Counting the levels of a Coulomb potential with core polarization

In the continuum in three dimensions, H = −½∇² + V(r) in atomic units, with V(r) = −1/r − 10/(r² + 4)². For E = −0.01, −0.02 and −0.04, limit the number N(ℓ) of levels below E with angular momentum ℓ, and the total Σ(2ℓ + 1)N(ℓ).

Limits and their constants are rounded outwards to the digits shown (lower ones down, upper ones up), before being turned into whole counts. The tables' limits and the percentages come from the printed numbers.

In t = ln r, N(ℓ) counts the levels of −d²/dt² − q below −λ², where λ = ℓ + ½ and q = r²(E − V)/0.5. At E = −0.01, q = 2r − 0.02r² + 20r²/(4 + r²)², which peaks at r ≈ 50 and vanishes at 100. As q ≤ 50.01 ≤ 7.5², only ℓ ≤ 6 can count (Hardy). Each nodal interval needs its own share of ∫q₊^p dt, where q₊ = max(q, 0) (Bargmann for p = 1, otherwise Glaser–Martin–Grosse–Thirring):
∫q₊ dt ≈ 102.50, times 1/2, gives N ≤ 51.25/λ
∫q₊² dt ≈ 3363.3, times 3/16, gives N ≤ 630.7/λ³
∫q₊⁴ dt ≈ 5728200, times 945/8192, gives N ≤ 660800/λ⁷
∫√q₊ dt ≈ 22.874, times 2/π, gives N ≤ 14.57, as V is monotonic (Calogero–Cohn)
Solvable wells in t, with y ∝ r^b, give both limits. Morse's c + A(2y − y²) has ⌈(√A − √(λ² − c))/|b| − ½⌉ levels. A negative count means none. Interval arithmetic proves:
(a) Aimed at ℓ = 0, y = r/50 allows q ≥ 50(2y − y²), so N ≥ ⌈6.571 − λ⌉.
(b) Aimed at ℓ = 4, y = r/50 allows q ≤ 2.01 + 48(2y − y²), so N ≤ ⌈6.429 − √(λ² − 2.01)⌉ for λ² > 2.01.
(c) Aimed at ℓ = 0, y = (r/50)^(3/4) allows q ≤ 0.01 + 50(2y − y²), so N ≤ ⌈8.929 − 4√(λ² − 0.01)/3⌉.
The table has the three integral limits that depend on λ, which are to be rounded down, and the lettered ones, which are to be rounded up. Then come the range that all the limits prove, Calogero and Cohn's included, and the true N from a validated node count.
ℓ | p=1 | p=2 | p=4 | (a) | (b) | (c) | proved | N
0 | 102.5 | 5050 | 84600000 | 6.07 | none | 8.28 | 7–9 | 7
1 | 34.2 | 187 | 38700 | 5.07 | 5.94 | 6.94 | 6 | 6
2 | 20.5 | 40.4 | 1090 | 4.07 | 4.37 | 5.60 | 5 | 5
3 | 14.7 | 14.8 | 103 | 3.07 | 3.23 | 4.27 | 4 | 4
4 | 11.4 | 6.93 | 17.7 | 2.07 | 2.16 | 2.94 | 3 | 3
5 | 9.32 | 3.80 | 4.35 | 1.07 | 1.12 | 1.60 | 2 | 2
6 | 7.89 | 2.30 | 1.35 | 0.07 | 0.09 | 0.27 | 1 | 1
The total, 140, is bracketed by 7 + 18 + 25 + 28 + 27 + 22 + 13 = 140 and 9 + 18 + 25 + 28 + 27 + 22 + 13 = 142. For ℓ ≤ 6, Bargmann alone allows 691, and all the integrals 324. Numerically, as λ rises from ½, N drops at λ ≈ 0.82, 1.80, 2.66, 3.59, 4.58, 5.57 and 6.57. These have Σλ ≈ 25.59 and Σλ³ ≈ 623.9, which are 50% and 99% of their Lieb–Thirring limits, 51.25 and 630.7.

At E = −0.02, q = 2r − 0.04r² + 20r²/(4 + r²)², which peaks at r ≈ 25 and vanishes at 50.0. As q ≤ 25.04 ≤ 5.5², only ℓ ≤ 4 can count. The integrals are about 52.496, 860.88, 363270 and 16.374, so N ≤ 26.25/λ, 161.5/λ³, 41910/λ⁷ and 10.43.
(a) Aimed at ℓ = 0, y = r/25 allows q ≥ 25(2y − y²), so N ≥ ⌈4.500 − λ⌉.
(b) Aimed at ℓ = 3, y = r/25 allows q ≤ 2.04 + 23(2y − y²), so N ≤ ⌈4.296 − √(λ² − 2.04)⌉ for λ² > 2.04.
(c) Aimed at ℓ = 0, y = (r/25)^(3/4) allows q ≤ 0.04 + 25(2y − y²), so N ≤ ⌈37/6 − 4√(λ² − 0.04)/3⌉.
ℓ | p=1 | p=2 | p=4 | (a) | (b) | (c) | proved | N
0 | 52.5 | 1300 | 5370000 | 4.00 | none | 5.56 | 4–6 | 5
1 | 17.5 | 47.9 | 2460 | 3.00 | 3.84 | 4.19 | 3–4 | 4
2 | 10.5 | 10.4 | 68.7 | 2.00 | 2.25 | 2.85 | 2–3 | 3
3 | 7.50 | 3.77 | 6.52 | 1.00 | 1.11 | 1.51 | 1–2 | 2
4 | 5.84 | 1.78 | 1.13 | 0.00 | 0.03 | 0.18 | 0–1 | 1
The total, 55, is bracketed by 4 + 9 + 10 + 7 = 30 and 6 + 12 + 15 + 14 + 9 = 56.

At E = −0.04, q = 2r − 0.08r² + 20r²/(4 + r²)², which peaks at r ≈ 12 and vanishes at 25.0. As q ≤ 12.63 ≤ 4.5², only ℓ ≤ 3 can count. The integrals are about 27.484, 232.14, 24779 and 11.789, so N ≤ 13.75/λ, 43.53/λ³, 2859/λ⁷ and 7.51.
(a) Aimed at ℓ = 0, y = r/12 allows q ≥ 12(2y − y²), so N ≥ ⌈2.964 − λ⌉.
(b) Aimed at ℓ = 2, y = r/13 allows q ≤ 1.87 + 11(2y − y²), so N ≤ ⌈2.817 − √(λ² − 1.87)⌉ for λ² > 1.87.
(c) Aimed at ℓ = 0, y = (r/11)^(3/4) allows q ≤ 13(2y − y²), so N ≤ ⌈4.308 − 4λ/3⌉.
ℓ | p=1 | p=2 | p=4 | (a) | (b) | (c) | proved | N
0 | 27.5 | 349 | 366000 | 2.46 | none | 3.65 | 3–4 | 3
1 | 9.17 | 12.9 | 168 | 1.46 | 2.21 | 2.31 | 2–3 | 2
2 | 5.50 | 2.79 | 4.69 | 0.46 | 0.73 | 0.98 | 1 | 1
3 | 3.93 | 1.02 | 0.45 | −0.54 | −0.40 | −0.35 | 0 | 0
The total, 14, is bracketed by 3 + 6 + 5 = 14 and 4 + 9 + 5 = 18.